Barta's bound for the XXZ model on an 11-site fragment of the kagome lattice

For 11 spins 1/2, H = Σ (−SᵢˣSⱼˣ − SᵢʸSⱼʸ + SᵢᶻSⱼᶻ) over 14 bonds: 1–2, 2–3, 2–4, 3–4, 4–5, 5–7, 5–8, 6–7, 6–10, 7–8, 7–10, 8–9, 8–11, 9–11. Bound the lowest energy E with total Sᶻ = 1/2, and the step from E to the lowest energy with Sᶻ = 3/2.

Bounds are rounded outwards (lower ones down, upper ones up) unless marked “about”. Errors and the step's range come from the printed bounds.

Every exchange element is −1/2, though the graph has odd loops, so E ≥ min Hψ/ψ for any ψ > 0 on the 462 configurations with 5 spins down. If a counts antiparallel bonds, ψ = 1 has Hψ/ψ = 3.5 − a. As a is at most 10 and averages 14×2×5×6/(11×10) = 84/11, −6.5 ≤ E ≤ −4.136.

Take ψ = tᵃ with t = 1.29. Exchanging an antiparallel bond's spins adds −½t^(the change in a) to the diagonal energy. The worst configuration at each a:
a | configurations | down spins of the worst | Hψ/ψ
10 | 63 | {2,4,6,7,9} | −1.5 − ½(6 + 3t⁻¹ + t⁻²) ≥ −5.964
9 | 101 | {1,4,5,6,9} | −1 − ½(3t + 6) ≥ −5.935
8 | 102 | {1,3,5,7,8} | −0.5 − ½(5t² + 1 + 2t⁻¹) ≥ −5.936
7 | 84 | {1,2,5,7,8} | −½(5t² + t + 1) ≥ −5.306
6 | 56 | {1,5,6,7,8} | 0.5 − ½(t⁴ + 4t² + 1) ≥ −4.713
5 | 33 | {1,6,9,10,11} | 1 − ½(5t²) ≥ −3.161
4 | 16 | {1,2,6,7,10} | 1.5 − ½(t⁴ + t³ + t² + t) ≥ −2.436
3 | 6 | {5,6,7,8,10} | 2 − ½(t⁴ + 2t²) ≥ −1.049
2 | 1 | {1…5} | 2.5 − ½(2t³) ≥ 0.353
So E ≥ −5.964. Raising t worsens the row a = 8, and lowering it a = 10. Numerically, those values of a hold 11% and 51% of the true state's weight.

For comparison, H is half the sum of the stars of 1, 2, 3 and 4 bonds around every site, with the minima −(1 + 2)/4, −(2 + 2)/4, −(3 + 2)/4 and −(4 + 2)/4, so E ≥ ½(−0.75 − 5×1 − 3×1.25 − 2×1.5) = −6.25.

The eigenvector certifies −5.36259 ≤ E ≤ −5.36258. Barta's and Rayleigh's bounds, each optimized, with parameters counted after symmetry and errors relative to that upper end:
  tᵃ (1 parameter): −5.959 (11%) and −5.174 (3.5%)
  a factor per bond and site (15 parameters, 0.1 s): −5.611 (4.6%) and −5.295 (1.3%)
  + pairs at distance 2 (22 parameters, 0.1 s): −5.430 (1.3%) and −5.3610 (0.029%)
  + all pairs (24 parameters): −5.418 (1.0%) and −5.3612 (0.026%)
Rayleigh's best t is about 1.568, and at its unrounded value Barta's bound is about −7.9.

With 4 spins down, such functions give [−4.977, −4.90499]. So by them alone the step lies between −4.977 + 5.3612 = 0.3842 and −4.90499 + 5.418 = 0.51301. That sector's eigenvector certifies [−4.90592, −4.90591], and the two eigenvectors narrow the difference to [0.45666, 0.45668].